Using the spin of an open shell in a 2-RDM bound: 7 electrons in 6 orbitals of the radical cation of fulminic acid with its C–N bond stretched to 1.75 Å

CHNO⁺, the radical cation of fulminic acid (SMILES C#[N+][O-]), with its C–N bond stretched from 1.18 to 1.75 Å. It lies along z. Bond lengths in Å: N–O 1.14. We keep 7 electrons in 6 atom-centred combinations of ROHF/cc-pVDZ orbitals of the doublet, and freeze the other 14. They are 1 = sp(C→N), 2 = sp(N→C), 3 = py(N), 4 = py(O), 5 = px(N), 6 = px(O).

H = Σ h_pq E_pq + ½ Σ (pq|rs)(E_pq E_rs − δ_qr E_ps), where E_pq = a_p†a_q + b_p†b_q, and a and b annihilate up and down electrons. Our bounds are for this finite model, defined by these rounded integrals, with h_pq = h_qp, (pq|rs) = (qp|rs) = (rs|pq) and all others zero. All energies are in millihartree.
h11 = −2585, h22 = −4167, h33 = −3820, h44 = −3788, h55 = −3866, h66 = −3782, h12 = −291, h34 = −222, h56 = −199
(11|11) = 756, (11|22) = 452, (11|33) = 371, (11|44) = 220, (11|55) = 367, (11|66) = 223, (22|22) = 890, (22|33) = 688, (22|44) = 342, (22|55) = 699, (22|66) = 342, (33|33) = 680, (33|44) = 384, (33|55) = 633, (33|66) = 375, (44|44) = 821, (44|55) = 390, (44|66) = 738, (55|55) = 730, (55|66) = 399, (66|66) = 819
(12|12) = 10, (13|13) = 9, (14|14) = 2, (15|15) = 3, (16|16) = 2, (23|23) = 105, (24|24) = 2, (25|25) = 101, (26|26) = 2, (34|34) = 6, (35|35) = 34, (36|36) = 1, (45|45) = 1, (46|46) = 41, (56|56) = 7
(11|12) = −13, (11|34) = −15, (11|56) = −17, (22|12) = −7, (22|34) = −6, (22|56) = −13, (33|12) = −6, (33|34) = 10, (33|56) = 1, (44|12) = −2, (44|34) = 15, (44|56) = 6, (55|12) = −10, (55|34) = 11, (55|56) = 3, (66|12) = −3, (66|34) = 13, (66|56) = 6
(12|56) = 2, (13|14) = −3, (13|23) = 10, (13|24) = −1, (14|23) = −1, (15|16) = −1, (15|25) = 2, (16|25) = 3, (23|24) = −9, (25|26) = −9, (34|56) = 4, (35|45) = 1, (35|46) = 4, (36|45) = 1, (36|46) = 1

How cheaply can we narrow the window on the energy E of the lowest doublet, and how much comes from its spin alone? The variational 2-RDM (two-electron reduced density matrix) lower bound, or bootstrap, is a semidefinite program. Its unknowns are the one- and two-body moments (expectation values), and it minimizes ⟨H⟩ under conditions that the true state meets. The moments that it finds, the minimizer, need not be those of any state. They can be taken real, and averaged over spin rotations and the changes of orbitals' signs that leave H unchanged. For an open shell, averaging over rotations makes the program smaller but the bound weaker. We start with the sum rules ⟨N⟩ = 7, ⟨E_pq N⟩ = 7⟨E_pq⟩ and ⟨S²⟩ = ¾, and with ⟨O†O⟩ ≥ 0 for every O that removes two electrons (the P condition), adds two (Q) or moves one (G). Our plan from the start is to take the state with Sz = S in place of the average over rotations. In the first step we compare that with some cheap conditions, and then we set a target for the gap. At each later step we try further conditions, going on to larger ones, up to a limit, if none gains much. We shortlist them by their results, and from that list keep the cheapest that meets the target, or else the cheapest that gains at least three quarters as much as the best.

For orbital 1, say, α1 = a1†a1, β1 = b1†b1, α1′ = 1 − α1, n1 = E11, q1 = n1 − 1, S1 is its spin, and s1 projects on single occupation. A configuration lists the number of electrons in each orbital. The upper bound comes from a truncated configuration-interaction (CI) trial state, here CI with a fixed number of electrons in each group of orbitals (2 in {1,2}, 3 in {3,4}, 2 in {5,6}), at −17492.45. Its main configurations, with their weights rounded down, are 021211 20.6%, 111211 18.8%, 112111 10.5%, 022102 9.5%, 022111 9.3%, 112102 8.2%. We build several such states with the help of full CI, which is affordable here, and pick one with a small error. Full CI also guides the search, by showing how much is left to gain. Numbers are computed in floating point unless they are called proved. Proved bounds are rounded outwards. Unproved energies and gains can be off by 1 in their last digit, as we round them so that they add up. Working uses the printed numbers, an expectation value given without working uses the unrounded moments, and a 0 may be a small number rounded.

Step 1. P, Q and G give −17506.86, which leaves a gap of 14.41. We show a few of the moments, rounded, in units of 10⁻⁴. We mostly pick ones that differ a lot from the trial state's, or that a test below depends on.
moment | meaning | trial state | minimizer
s1 | sp(C→N) singly occupied | 4644 | 4822
q3q4 | excess electrons in py(N) times excess electrons in py(O) | 0 | −245
S1·S2 | spin correlation of sp(C→N) and sp(N→C) | −3438 | −3543
S1·S3 | spin correlation of sp(C→N) and py(N) | −237 | −493
S3·S4 | spin correlation of py(N) and py(O) | 0 | −217
S3·S5 | spin correlation of py(N) and px(N) | 217 | 541
E43 | an electron from py(N) to py(O) | 4629 | 4812
Against the trial state, the minimizer changes the terms of H that move no electrons by −16.7. Among the others, it saves most on moving an electron from py(N) to py(O) (−6.7), then a pair from sp(N→C) to px(N) (−5.2).

In this step we search separately for inequalities that involve the total spin, and reserve up to two numbered tests for them, even if other kinds of test promise more. To find the other numbered tests, we scan thousands of simple inequalities and equations at the minimizer, and pick a few that it breaks, favouring short ones with a large estimated gain.

(1) Let T = S1 + S2, the spin of sp(C→N) and sp(N→C), and R = S − T. They must couple to spin ½, so T·S = ½(S² + T² − R²) is 0 if T² = 0, and otherwise has these ranges: T² = ¾, −¼ to ¾; T² = 2, −½ to 1. So T² + 3 T·S ≥ 0.
⟨T²⟩ = ⟨¾ s1 + ¾ s2 + 2 S1·S2⟩ = ¾(4822) + ¾(4726) + 2(−3543) = 75
⟨T·R⟩ = ⟨S1·S3 + S1·S4 + S1·S5 + S1·S6 + S2·S3 + S2·S4 + S2·S5 + S2·S6⟩ = −493 + (−159) + (−393) + 226 + 429 + 41 + 324 + (−313) = −338
With T·S = T² + T·R, ⟨T² + 3 T·S⟩ = ⟨4 T² + 3 T·R⟩ = 4(75) + 3(−338) = −714, which is impossible. The trial state gives 165. Mixing in 714/879 ≈ 81% of the trial state would repair it, so alone it can close at most that much of the gap.

(2) X = q3 + q4, the electrons in py(N) and py(O) less 2, takes integer values, so X² ≥ X.
⟨X⟩ = ⟨q3 + q4⟩ = 3883 + 5583 = 9466
⟨X²⟩ = ⟨2 − s3 − s4 + 2 q3q4⟩ = 20000 − 6017 − 4336 + 2(−245) = 9157
⟨½X(X − 1)⟩ = ½(9157) − ½(9466) = −154.5, which is impossible. The trial state gives 0.

Erdahl's T1 condition is ⟨O†O + OO†⟩ ≥ 0 for any sum O of products of three annihilators. The three-body terms cancel.
(3) This tests the amplitude for moving a pair from sp(C→N) to py(N) with the T1 operators u = a1b1a2, v = a1a5b5 and w = a2a3b3, writing (u,v) for ⟨u†v + vu†⟩.
(u,u) = ⟨α1β1α2 + α1′β1′α2′⟩ = ⟨1 − α1 − β1 − α2 + α1β1 + α1α2 + β1α2⟩ = 10000 − 2824 − 2824 − 7206 + 413 + 33 + 2394 = −14, which is already impossible
(v,v) = ⟨α1α5β5 + α1′α5′β5′⟩ = ⟨1 − α1 − α5 − β5 + α1α5 + α1β5 + α5β5⟩ = 10000 − 2824 − 4133 − 4133 + 1128 + 1390 + 1007 = 2435
(w,w) = ⟨α2α3β3 + α2′α3′β3′⟩ = ⟨1 − α2 − α3 − β3 + α2α3 + α2β3 + α3β3⟩ = 10000 − 7206 − 6942 − 6942 + 5138 + 4852 + 3933 = 2833
(u,v) = ⟨−a5†b5†b1a2⟩ = 169
(u,w) = ⟨a3†b3†b1a1⟩ = −177
(v,w) = 0
For O = 20u − v + w, (O,O) = 400(−14) + 2435 + 2833 − 40(169) + 40(−177) − 2(0) = −14172, which is impossible. The trial state gives 5367. So alone it can close at most 14172/19539 ≈ 73% of the gap.

T2 is like T1, but for products of a creator followed by two annihilators. Braces limit O to some orbitals. Three sets in braces give the orbitals for each of O's three factors. Doublet or quartet limits O to that spin. We can ask that a few orbitals have a positive reduced density matrix, with only the electron numbers and spins that the other orbitals can complete. Its higher moments are new unknowns, shared with any other condition on those orbitals.
A condition's cost is its number of Lagrange multipliers: one for an equation or inequality, and r(r + 1)/2 for each spin block with r rows, which makes 2034 for P, Q and G. Its least eigenvalue is that of its matrix at the current minimizer, in the moments' units, with a row for each distinct product of operators. Its gain is the rise in the bound when we add it and solve again. A density matrix has a row for each allowed state. Higher moments are chosen to make the least eigenvalue as large as possible, even where kept conditions share them.
Instead of averaging over rotations, we can take the member |ψ⟩ of the multiplet with Sz = S. Its up and down moments are then separate unknowns, the sum rules say that N↑ − 4, N↓ − 3 and S₊ = Σ a_p†b_p annihilate it, and each block has one change in Sz instead of one spin.
To search for good orbitals for a type of condition, we estimate the gains of many choices, solve with up to three of the most promising, and list the best. Other candidates may just take the orbitals of a numbered test. In all we solve with 16 conditions, and list 11.
condition | cost | least eigenvalue | gain
(2) alone | 1 | – | 0.31
(3) alone | 1 | – | 0.84
(1) alone | 1 | – | 0.57
(3) with any coefficients | 6 | −37 | 1.09
(1) for every choice of orbitals | 15 | – | 0.57
density matrix of {3,4} | 15 | −19 | 0.31
doublet T1 on {1,2,5,6} | 210 | −74 | 1.90
T1 on {1,2,3,5} | 220 | −37 | 1.78
quartet T2 on {2,4,5,6}†{1,5,6}{2,5,6} | 300 | −54 | 1.78
quartet T2 on {1,2,3,5} | 300 | −53 | 2.24
P, Q and G for Sz = S | 5772 | – | 5.38
Taking Sz = S gains most in this table, but we put a low cap on the others' cost. Adding all of T1 instead would gain 5.74 at a cost of 2695. As planned, we take Sz = S from now on, and the gap falls to 9.03. We set a target of 3.

Step 2. The unit is now 10⁻⁵.
moment | meaning | trial state | minimizer
s1 | sp(C→N) singly occupied | 46436 | 47591
α1 − β1 | spin density of sp(C→N) | −3410 | −4965
α3 − β3 | spin density of py(N) | 58558 | 56791
S3·S4 | spin correlation of py(N) and py(O) | 0 | −693
E52² | a pair from sp(N→C) to px(N) | 0 | −3756

The negative eigenvalues of the whole T1 matrix, over spin orbitals, add up to −10376 in those units, with most weight on products of the orbitals 125 (7%), 123 (6%), 112 (6%) and 126 (5%). Those of T2 add up to −54606, led by 2†12 (4%), 6†12 (3%), 5†12 (3%) and 1†12 (3%).

(4) X = α1 + β1 + β2 − 1 takes integer values, so X(X − 1) ≥ 0.
⟨½X(X − 1)⟩ = ⟨1 − α1 − β1 − β2 + α1β1 + α1β2 + β1β2⟩ = 100000 − 25357 − 30321 − 69597 + 4043 + 21093 + 65 = −74, which is impossible. The trial state gives 0.

(5) In a doublet, the spins of sp(N→C) and py(O) are correlated equally along every axis, since 3 S2z S4z − S2·S4 has spin 2, which can't couple ½ to ½.
⟨3 S2z S4z − S2·S4⟩ = ⟨½ α2α4 − ½ β2α4 − ½ α2β4 + a2†b4†b2a4 + ½ β2β4⟩ = ½(74438) − ½(69279) − ½(45151) + (−601) + ½(39506) = −844, which is impossible.

T2′ extends T2 by letting each of its two squares add its own single annihilators, on any of the same orbitals, to O. Spin-resolved P, Q and G count only the part of O|ψ⟩ whose spin equals its Sz = M ≥ 0. With O′ = [S₊, O] and O″ = [S₊, O′], its squared norm is ⟨O†O⟩ − ⟨O′†O′⟩/(2M + 2) + ⟨O″†O″⟩/(2(2M + 2)(2M + 3)). The quadrupole sum rules say that all two-body operators of spin 2 have zero expectation in a doublet.
We solve with 15 conditions, and list 11.
condition | cost | least eigenvalue | gain
(4) alone | 1 | – | 0.11
(4) for every choice of orbitals | 30 | – | 0.13
T2 on {5,6}†{1,2}{1,2} | 116 | −360 | 0.73
T2 on {1,2} | 116 | 12 | 0.00
quadrupole sum rules | 120 | – | 0.56
T2′ on {1,2} | 216 | −2.4 | 0.00
density matrix of {1,2,5} | 218 | – | 3.29
T1 on {1,5}{1,5,6}{2,5,6} | 440 | −495 | 2.05
spin-resolved P | 786 | −242 | 0.05
spin-resolved Q | 786 | −259 | 0.16
spin-resolved G | 3294 | −586 | 1.06
We keep the density matrix of {1,2,5}, and the gap falls to 5.74.

Step 3. The unit is now 10⁻⁴.
moment | meaning | trial state | minimizer
q3q4 | excess electrons in py(N) times excess electrons in py(O) | 0 | −74
α3 − β3 | spin density of py(N) | 5856 | 5698
α5 − β5 | spin density of px(N) | 251 | 389
S3·S4 | spin correlation of py(N) and py(O) | 0 | −77
E52² | a pair from sp(N→C) to px(N) | 0 | −254

The negative eigenvalues of T1 add up to −595, led by 136 (6%), 123 (5%), 556 (5%) and 125 (5%). Those of T2 add up to −3127, led by 6†56 (2%), 5†56 (2%), 5†46 (2%) and 1†12 (2%).

(6) This tests the amplitude for moving two electrons from py(N) and py(O) to px(N) with the T1 operators u = a3b3b4, v = a3b5b6, w = b3a5b5 and x = a1b1b4.
(u,u) = ⟨α3β3β4 + α3′β3′β4′⟩ = ⟨1 − α3 − β3 − β4 + α3β3 + α3β4 + β3β4⟩ = −6, which is already impossible
(v,v) = ⟨α3β5β6 + α3′β5′β6′⟩ = ⟨1 − α3 − β5 − β6 + α3β5 + α3β6 + β5β6⟩ = 22
(w,w) = ⟨β3α5β5 + β3′α5′β5′⟩ = ⟨1 − β3 − α5 − β5 + β3α5 + β3β5 + α5β5⟩ = 1088
(x,x) = ⟨α1β1β4 + α1′β1′β4′⟩ = ⟨1 − α1 − β1 − β4 + α1β1 + α1β4 + β1β4⟩ = 2187
(u,v) = ⟨b5†b6†b4b3⟩ = −1
(u,w) = ⟨−a5†b5†b4a3⟩ = 75
(u,x) = ⟨a3†b3†b1a1⟩ = −102
(v,w) = ⟨a3†b6†b3a5⟩ = −124
(v,x) = 0
(w,x) = 0
For O = 20u − 7v − 2w + x, (O,O) = 400(−6) + 49(22) + 4(1088) + 2187 − 280(−1) − 80(75) + 40(−102) + 28(−124) − 14(0) − 4(0) = −8055, which is impossible. The trial state gives 5648.

(7) In a doublet, the spins of px(N) and px(O) are correlated equally along every axis, since 3 S5z S6z − S5·S6 has spin 2, which can't couple ½ to ½.
⟨3 S5z S6z − S5·S6⟩ = ⟨½ α5α6 − ½ β5α6 − ½ α5β6 + a5†b6†b5a6 + ½ β5β6⟩ = ½(190) − ½(3000) − ½(3315) + 3051 + ½(12) = −5.5, which is impossible.

We solve with 31 conditions, and list 12. From a long list like this one we also drop some at random, but never the best of all.
condition | cost | least eigenvalue | gain
(6) with any coefficients | 10 | −18 | 0.10
T2 on {1,2} | 116 | 20 | 0.00
quadrupole sum rules | 120 | – | 0.31
T2′ on {1,2} | 216 | 5.2 | 0.00
spin-resolved P | 786 | −0.67 | 0.00
spin-resolved Q | 786 | −9.0 | 0.06
T2 on {3,5,6} | 1422 | −22 | 0.16
T1 on {1,2,3,5,6} | 2660 | −27 | 0.79
T1 on {2,5}{1,2,6}{1,3,4,5,6} | 3180 | −26 | 0.75
spin-resolved G | 3294 | −15 | 0.39
T2′ on {3,5,6}†{3,4,5,6}{3,4,5,6} | 5892 | −51 | 0.60
all of T1 | 8610 | −47 | 2.02
We keep all of T1, and the gap falls to 3.72.

Step 4.
moment | meaning | trial state | minimizer
q4 | excess electrons in py(O) | 5909 | 5802
α3 − β3 | spin density of py(N) | 5856 | 5753
α6 − β6 | spin density of px(O) | −228 | −167
S3·S4 | spin correlation of py(N) and py(O) | 0 | −53
E52² | a pair from sp(N→C) to px(N) | 0 | −227
Against the trial state, the minimizer changes the terms of H that move no electrons by −3.9. Among the others, it saves most on moving a pair from sp(N→C) to px(N) (−2.3), then an electron from py(N) to py(O) (−0.8).

The whole T1 matrix has hardly any negative part. The negative eigenvalues of T2 add up to −372, led by 6†56 (6%), 5†56 (5%), 5†46 (4%) and 6†35 (4%).

(8) In a doublet, the spins of py(O) and px(O) are correlated equally along every axis, since S4·S6 − 3 S4z S6z has spin 2, which can't couple ½ to ½.
⟨S4·S6 − 3 S4z S6z⟩ = ⟨−½ α4α6 + ½ β4α6 + ½ α4β6 − a4†b6†b4a6 − ½ β4β6⟩ = −½(5884) + ½(2923) + ½(6059) − (−34) − ½(3190) = −12, which is impossible.

We solve with 10 conditions, and list 9.
condition | cost | least eigenvalue | gain
quadrupole sum rules | 120 | – | 0.06
density matrix of {4,5,6} | 218 | – | 0.07
spin-resolved Q | 786 | −1.1 | 0.02
spin-resolved P | 786 | 0 | 0.00
T1 on {1,2,3,5,6} | 2660 | 0.05 | 0.00
spin-resolved G | 3294 | −3.3 | 0.09
T2 on {3,4,5,6} | 8432 | −5.7 | 0.05
T2′ on {3,4,5,6} | 9912 | −12 | 0.10
T2 on {1,2,3,4,5,6}†{5,6}{1,2,3,4,5,6} | 33420 | −19 | 1.20
The last addition has cut the gain of T1 on {1,2,3,5,6} from 0.79 to 0.00. We keep T2 on {1,2,3,4,5,6}†{5,6}{1,2,3,4,5,6}, and the gap falls to 2.52.

That meets the target. All three spin-resolved conditions and the quadrupole sum rules, in place of our additions, would leave 7.61. Leaving out each addition in turn would lose 0.21, 0.64 and 1.20. So the density matrix of {1,2,5}, the costliest that the target can spare, could now be dropped, which would save 218 and leave a gap of 2.73. For comparison, P, Q and G for Sz = S would leave 3.95 with all of T1 at a cost of 8610, or 2.00 with all of T2′ at a cost of 109632.

For the conditions that we kept, the Lagrange multipliers write H as a constant plus terms with nonnegative expectation values (a sum-of-squares certificate, too long to print). Rounding them and the trial state, checking in exact arithmetic and rounding the result outwards proves −17494.98 ≤ E ≤ −17492.45.
Evaluating the certificate in the trial state shows where the remaining gap is, rounded so as to add up: 0.09 in P, 0.60 in Q, 0.25 in G, 0.74 in the density matrix of {1,2,5}, 0.69 in all of T1 and 0.15 in T2 on {1,2,3,4,5,6}†{5,6}{1,2,3,4,5,6}. Full CI gives −17494.30, so 1.85 of the gap is the trial state's own error.